Weighted cluster bounds for the spinless t–V model on the dimerized chain at n = 1/4

Spinless fermions move on an infinite one-dimensional lattice with sites A and B in each cell. Each cell's bonds, with the far end's cell offset in brackets, are of two types:
  α (strong): A–B, with t = 1, V = −0.5
  β (weak): B–A(1), with t = 0.8, V = −0.4
Each site has two bonds.

  H = Σ_bonds [−t T_ij + V n_i n_j],

with T_ij = c†_i c_j + h.c. and n_i = c†_i c_i. There are n = 1/4 fermions per site, or 1/2 per cell, and e is the ground-state energy per site. How well do clusters of 2 to 14 sites bound e from below?

Bounds are rounded outwards (lower ones down, upper ones up), and a tiny safety margin can shift even round values. Unless stated otherwise, gaps and percentages come from the printed numbers.

Single bonds. Sharing each site's terms equally among its bonds writes H − μ Σ n_i, with μ = −2, as a sum of two-site operators h.
  α, 1 per cell: h = −T_12 − 0.5 n_1 n_2 + (n_1 + n_2). With N = 0 to 2 fermions the lowest levels are 0, 0 and 1.5.
  β, 1 per cell: h = −0.8 T_12 − 0.4 n_1 n_2 + (n_1 + n_2). The levels are 0, 0.2 and 1.6.
A cell has ⟨Σ n_i⟩ = 0.5, so e ≥ [0 + 0 − 2 × 0.5]/2 = −0.5000.

Upper bounds come from trial states. Uncorrelated sites, filled at random, have energy −9/320. A Hartree–Fock state with about equal densities on all sites gives e ≤ −0.41099. Matrix-product states of bond dimension 16 and 40 give e ≤ −0.41179 and −0.41182. A gap is the distance from a lower bound to −0.41182, relative to the energy −9/320 + 0.41182 ≈ 0.38370 gained over the uncorrelated sites.

Anderson's clusters. Averaging a ground state over the lattice's symmetries keeps its energy and gives equivalent terms equal means. All sites are equivalent. So if a cluster operator h has the same total coefficient, for each type of term, as one cell of H − μ Σ n_i, then 2e − 0.5μ = ⟨h⟩, which is at least the lowest level λ of h over all sectors of particle number. Each bound has its own best μ, and a cluster's means refer to a mixture of the lowest states of h with the right density. The table gives the lower bound on e when each total is shared equally, and when the shares are optimized. Sites are named by position, so B1 is site B of cell 1.
row | sites | bonds | largest sector | equal weights | optimized | gap | seconds
(a) | A0 B0 A1 | 1α 1β | 3 | −0.48024 | −0.45001 | 10% | <0.1
(b) | A0 B0 A1 B1 | 2α 1β | 6 | −0.52016 | −0.45001 | 10% | <0.1
(c) | A0 B0 A1 B1 A2 | 2α 2β | 10 | −0.45387 | −0.42855 | 4.4% | <0.1
(d) | A0 B0 A1 B1 A2 B2 | 3α 2β | 20 | −0.44950 | −0.42211 | 2.7% | <0.1
(e) | A0 B0 A1 B1 A2 B2 A3 | 3α 3β | 35 | −0.44332 | −0.42092 | 2.4% | 0.1
(f) | A0 B0 A1 B1 A2 B2 A3 B3 | 4α 3β | 70 | −0.44511 | −0.42092 | 2.4% | 0.2
(g) | A0 B0 A1 B1 A2 B2 A3 B3 A4 | 4α 4β | 126 | −0.43640 | −0.41773 | 1.5% | 0.4
(h) | A0 B0 A1 B1 A2 B2 A3 B3 A4 B4 | 5α 4β | 252 | −0.43217 | −0.41618 | 1.1% | 0.4
(i) | A0 B0 A1 B1 A2 B2 A3 B3 A4 B4 A5 B5 | 6α 5β | 924 | −0.43137 | −0.41583 | 1.0% | 0.9
(j) | A0 B0 A1 B1 A2 B2 A3 B3 A4 B4 A5 B5 A6 B6 | 7α 6β | 3432 | −0.42592 | −0.41422 | 0.63% | 4
With equal weights (b) and (f) each lose to some smaller cluster. Optimized, (d) with 6 sites beats every equal-weight row.

Number the sites as listed, from 1. Row (a) has bonds α 12, β 23. Its optimized weights, at μ = −1.8, round to
  h = −T_12 − 0.8 T_23 − 0.5 n_1 n_2 − 0.4 n_2 n_3 + n_1 + 1.8 n_2 + 0.8 n_3.
With 0, 1, 2, … fermions the lowest levels are about 0.000, 0.000, 0.72, 2.70. The proved minimum gives e ≥ [−0.00001 − 1.8 × 0.5]/2 ≥ −0.45001.

Row (c) has bonds α 12 34, β 23 45. Its optimized weights, at μ = −1.33, round to
  h = −0.38 T_12 − 0.62 T_34 − 0.5 T_23 − 0.3 T_45 − 0.19 n_1 n_2 − 0.31 n_3 n_4 − 0.26 n_2 n_3 − 0.14 n_4 n_5 + 0.24 n_1 + 0.67 n_2 + 0.88 n_3 + 0.7 n_4 + 0.17 n_5.
The levels are about 0.00, −0.192, −0.193, 0.04, 0.64, 1.76. The proved minimum gives e ≥ [−0.19298 − 1.33 × 0.5]/2 = −0.42899. A separate certificate, not shown, has less rounded coefficients, and its own minimum over all particle numbers gives −0.42855.

Row (d) has bonds α 12 34 56, β 23 45. Its optimized weights, at μ = −1.41, round to
  h = −0.47(T_12 + T_56)/2 − 0.53 T_34 − 0.8(T_23 + T_45)/2 − 0.25(n_1 n_2 + n_5 n_6)/2 − 0.25 n_3 n_4 − 0.4(n_2 n_3 + n_4 n_5)/2 + 0.35(n_1 + n_6)/2 + 0.99(n_2 + n_5)/2 + 1.48(n_3 + n_4)/2.
The levels are about 0.00, −0.139, −0.139, −0.01, 0.32, 0.90, 1.92. The proved minimum gives e ≥ [−0.13935 − 1.41 × 0.5]/2 ≥ −0.42218. A separate certificate with less rounded coefficients gives −0.42211.

Row (g) has bonds α 12 34 56 78, β 23 45 67 89. In its certificate, at μ = −1.35, h is the sum over rows of the coefficient times the average of the operators.
operators | equal share | mean at equal shares (uncertified) | optimized coefficient, rounded
T_ij on α bonds, total −1:
  T_12 | 1/4 | 0.38 | −0.08
  T_34 | 1/4 | 0.54 | −0.32
  T_56 | 1/4 | 0.48 | −0.4
  T_78 | 1/4 | 0.58 | −0.2
T_ij on β bonds, total −0.8:
  T_23 | 1/4 | 0.55 | −0.16
  T_45 | 1/4 | 0.44 | −0.32
  T_67 | 1/4 | 0.52 | −0.25
  T_89 | 1/4 | 0.30 | −0.07
n_i n_j on α bonds, total −0.5:
  n_1 n_2 | 1/4 | 0.001 | −0.05
  n_3 n_4 | 1/4 | 0.02 | −0.16
  n_5 n_6 | 1/4 | 0.02 | −0.19
  n_7 n_8 | 1/4 | 0.01 | −0.1
n_i n_j on β bonds, total −0.4:
  n_2 n_3 | 1/4 | 0.02 | −0.08
  n_4 n_5 | 1/4 | 0.03 | −0.15
  n_6 n_7 | 1/4 | 0.03 | −0.13
  n_8 n_9 | 1/4 | 0.0008 | −0.04
n_i, total 2.7:
  n_1 | 1/9 | 0.13 | 0.05
  n_2 | 1/9 | 0.28 | 0.18
  n_3 | 1/9 | 0.32 | 0.36
  n_4 | 1/9 | 0.28 | 0.49
  n_5 | 1/9 | 0.27 | 0.55
  n_6 | 1/9 | 0.28 | 0.5
  n_7 | 1/9 | 0.32 | 0.34
  n_8 | 1/9 | 0.28 | 0.19
  n_9 | 1/9 | 0.08 | 0.04
The levels are about 0.00, −0.122, −0.161, −0.160, −0.120, −0.02, 0.17, 0.51, 1.03, 1.80. The proved minimum gives e ≥ [−0.16108 − 1.35 × 0.5]/2 = −0.41804. A separate certificate with less rounded coefficients gives −0.41773. Equal weights let ⟨T_23⟩ exceed ⟨T_89⟩ by 0.25, and the optimum brings both to about 0.45.

Reweighting (g) gains 0.01867, or 76% of its gap at equal weights. By the unrounded bounds of separate runs, reweighting only n_i gives 78% of that gain, only T_ij gives 41% and only n_i n_j gives 28%. Reweighting all but n_i gives 71%, all but T_ij gives 89% and all but n_i n_j gives 99%.

The gap 0.00591 of (g) splits among the terms of H by the difference of their uncertified means:
term | coefficient per site | mean in the bound | in the best trial state | part of the gap
T_ij on α bonds | −0.5 | 0.46615 | 0.46016 | 0.00300
T_ij on β bonds | −0.4 | 0.44654 | 0.43685 | 0.00388
n_i n_j on α bonds | −0.25 | 0.01103 | 0.01282 | −0.00045
n_i n_j on β bonds | −0.2 | 0.01639 | 0.01901 | −0.00052

Result: −0.41422 ≤ e ≤ −0.41182, a gap of 0.63%. The lower bound comes from row (j), by a separate certificate that is not shown.